22 particles with the logarithmic repulsion −ln r in a periodic 2D cell

22 identical classical particles lie in a periodic cell of area 22, which is a 1 : √2 rectangle. They and their images interact by v(r) = −ln r, in a uniform neutralizing background. Enclose e₀, the least value of the energy per particle e.

Bounds, including those on the frustration, are rounded outwards (lower ones down, upper ones up). Gaps come from the printed bounds.

The edges are 3.944, 5.578, and the wave exp(2πik·x) with indices (n₁ n₂) has k² = q/31.113, where q = 2n₁² + n₂². Take Ewald's split v = s + w with s = ½E₁(πr²), and let a hat denote the Fourier transform. Then e = b + ½ Σ s(r) + ½ Σ m ŵ(k). The first sum is over a particle's partners and images, averaged over particles, and the second over k ≠ 0, with m = |Σ exp(2πik·x)|²/484. The constant is b = [−ŝ(0) − w(0)]/2 = −0.6804864. Both sums are nonnegative, so e₀ ≥ −0.6805.

A Bravais lattice fits if its reciprocal basis has integer indices with determinant ±22. The best found are:
basis | q | first three r (partners) | ½ Σ s | ½ Σ m ŵ | e, at most
(3 −4) (4 2) | 34, 36 | 1.045 (2), 1.076 (2), 1.105 (2) | 0.009043 | 0.011143 | −0.660300
(2 5) (4 −1) | 33, 33 | 1.03 (4), 1.189 (2), 1.682 (2) | 0.00970 | 0.01205 | −0.65873
(1 5) (4 −2) | 27, 36 | 0.932 (2), 1.076 (2), 1.377 (2) | 0.01248 | 0.01594 | −0.65206
(2 −4) (3 5) | 24, 43 | 0.878 (2), 1.176 (2), 1.28 (2) | 0.0155 | 0.0204 | −0.6445
None of 304 numerical descents beats the first.

Following Delsarte and Yudin, move a function g(x) = Σ g_k cos(2πk·x)/22 from the first sum to the second. Both stay nonnegative if g lies below s summed over images and g_k ≥ −ŵ(k), and the bound rises by [g₀ − g(0)]/2. Linear programs find g, and Taylor bounds on boxes prove the inequality. Gaps are relative to the 0.0202 between b and the upper bound. Unused waves have g_k = 0, so their ½ Σ m ŵ is dropped, which is listed for the best trial on the same scale. The relaxed (dual) optimum can give an unused wave an impossible m ≤ −0.002, and the first with k² < 5.5 is named.
q up to | waves | lower bound | gap | dropped | violated | seconds
9 | 22 | −0.6789 | 92% | 55% | m(1 3) = −0.41 | 0.1
19 | 46 | −0.6729 | 62% | 55% | m(3 2) = −0.30 | 0.2
34 | 78 | −0.66906 | 43% | 32% | m(0 7) = −0.64 | 0.5
68 | 154 | −0.660441 | 0.70% | under 0.1% | m(2 8) = −0.20 | 0.5 (second of two passes)
102 | 234 | −0.660317 | 0.084% | under 0.1% | m(6 7) = −0.031 | 2.5
153 | 348 | −0.660313 | 0.064% | under 0.1% | m(3 12) = −0.026 | 3.2
So −0.660313 ≤ e₀ ≤ −0.660300.

Some waves of the best certificate, with m averaged over those related by symmetry (uncertified; 0 means zero within the solvers' tolerance):
indices | number | q | k | ŵ | ŵ + g_k | m, relaxed | m, trial
(0 1) | 2 | 1 | 0.179 | 4.48 | 4.48 | 0 | 0
(1 0) | 2 | 2 | 0.254 | 2.02 | 2.02 | 0 | 0
(1 1) | 4 | 3 | 0.311 | 1.22 | 1.22 | 0 | 0
(3 2) | 4 | 22 | 0.841 | 0.0244 | 0.0121 | 0 | 0
(2 4) | 4 | 24 | 0.878 | 0.0183 | 0.00738 | 0 | 0
(0 5) | 2 | 25 | 0.896 | 0.0159 | 0.00524 | 0 | 0
(1 5) | 4 | 27 | 0.932 | 0.0120 | 0.00286 | 0 | 0
(3 3) | 4 | 27 | 0.932 | 0.0120 | 0.00286 | 0 | 0
(4 0) | 2 | 32 | 1.014 | 0.00611 | 0 | 0.025 | 0
(2 5) | 4 | 33 | 1.030 | 0.00536 | 0 | 0.0058 | 0
(4 1) | 4 | 33 | 1.030 | 0.00536 | 0 | 0.011 | 0
(3 4) | 4 | 34 | 1.045 | 0.00470 | 0 | 0.47 | 0.50
(0 6) | 2 | 36 | 1.076 | 0.00363 | 0 | 0.047 | 0
(4 2) | 4 | 36 | 1.076 | 0.00363 | 0 | 0.47 | 0.50
(1 6) | 4 | 38 | 1.105 | 0.00281 | 0 | 0.48 | 0.50
(4 3) | 4 | 41 | 1.148 | 0.00192 | 0 | 0.019 | 0
(3 5) | 4 | 43 | 1.176 | 0.00150 | 0 | 0.017 | 0
(2 6) | 4 | 44 | 1.189 | 0.00132 | 0.00028 | 0 | 0
(4 4) | 4 | 48 | 1.242 | 0.000810 | 0.00017 | 0 | 0
(0 7) | 2 | 49 | 1.255 | 0.000717 | 0.0013 | 0 | 0

The infinite triangular crystal has e = −0.6605587. This cell provably frustrates it, by between 0.000245 and 0.000259 per particle.